Bounds on the magnetization curve of the spin-3/2 Heisenberg antiferromagnet on the face-centred cubic lattice

Spins 3/2 sit on the infinite face-centred cubic lattice. Its 3D cell has one site (A), and A(1,0,0) is A shifted by (1,0,0) cells. Each cell's six bonds are equivalent, with J = 1: A–A(1,0,0), A–A(0,1,0), A–A(0,0,1), A–A(1,−1,0), A–A(1,0,1), A–A(0,1,1).
H = Σ J Sᵢ·Sⱼ − h Σ Sᶻᵢ counts each bond once, with ħ = 1. Bound the ground-state energy per site e at every h ≥ 0, and the field h* at which all spins become polarized.

Decimal bounds and ranges are rounded outwards (lower ends down, upper ends up). Gaps come from the rounded bounds.

Let c be the mean of ⟨S·S⟩ over the bonds, and m that of ⟨Sᶻ⟩. Then e = 6c − hm. A piece with total spin T has Tᶻ ≤ T, so any rising line under its levels, plotted against T, is an operator inequality in Tᶻ. Averaged over the piece's symmetry copies, it holds for these means in any state. S₁, S₂, … are a piece's spins as listed, and a sum of spins shares its letter with its quantum number.

The bond A–A(1,0,0) has levels −15/4, −11/4, −3/4, 9/4 at T = 0, 1, 2, 3, so c ≥ max[−15/4, 2m − 15/4, 4m − 19/4, 6m − 27/4].
(a) On the tetrahedron {A, A(1,0,0), A(0,1,0), A(0,0,−1)}, T = S₁+S₂+S₃+S₄ gives S₁·S₂ + S₁·S₃ + S₁·S₄ + S₂·S₃ + S₂·S₄ + S₃·S₄ = (1/2)T(T+1) − 15/2. Its lowest level for each T is −15/2, −13/2, −9/2, −3/2, 5/2, 15/2, 27/2 at T = 0, 1, 2, 3, 4, 5, 6, and Tᶻ averages to 4m. So
  6c ≥ max[−15/2, 4m − 15/2, 8m − 17/2, 12m − 21/2, 16m − 27/2, 20m − 35/2, 24m − 45/2].

Minimizing e under these, with c ≤ 9/4 and |m| ≤ 3/2, gives a broken line:
h | optimal c | optimal m | e ≥
0 to 4 | −5/4 | 0 | −15/2
4 to 8 | −13/12 | 1/4 | −13/2 − (1/4)h
8 to 12 | −3/4 | 1/2 | −9/2 − (1/2)h
12 to 16 | −1/4 | 3/4 | −3/2 − (3/4)h
16 to 20 | 5/12 | 1 | 5/2 − h
20 to 24 | 5/4 | 5/4 | 15/2 − (5/4)h
above 24 | 9/4 | 3/2 | 27/2 − (3/2)h
As e is concave in h, and its slope is at least −3/2, only the corners need proof, each by a positive combination of the inequalities. For example:
  h = 0: e = 6c ≥ −15/2
  h = 12: e = 6(c − 2m) ≥ −21/2
  h = 24: e = 6(c − 4m) ≥ −45/2

Trial states give upper bounds. In the cone state the spins have an azimuth advancing by 0°, 180° and 180° per cell along the axes, and one polar angle θ. So e ≤ −(9/2) sin²θ + (27/2) cos²θ − (3/2)h cos θ, which is least at cos θ = (1/24)h, up to 1.
State 1 has all spins up: c = 9/4 and m = 3/2, so e ≤ 27/2 − (3/2)h.

The pieces are added one at a time below. Gaps are relative to 4.500, the size of the trial energy at h = 0. The last column is what the inequalities allow once e is at most the trial energy, before that is rounded.
h | e ≥ from bonds | with (a) | e ≤ | gap | m over its saturated value
0 | −22.500 | −7.500 | −4.500 (cone) | 67% | ≤ 0.34
5 | −22.500 | −7.750 | −5.281 (cone) | 55% | ≤ 0.50
10 | −22.500 | −9.500 | −7.625 (cone) | 42% | 0.01 to 0.66
15 | −24.000 | −12.750 | −11.531 (cone) | 27% | 0.28 to 0.80
20 | −26.500 | −17.500 | −17.000 (cone) | 11% | 0.58 to 0.92

Above h = 24 the lower bound equals the polarized state's energy, so h* ≤ 24. The cone is lower than that state up to h = 24. So h* = 24 exactly.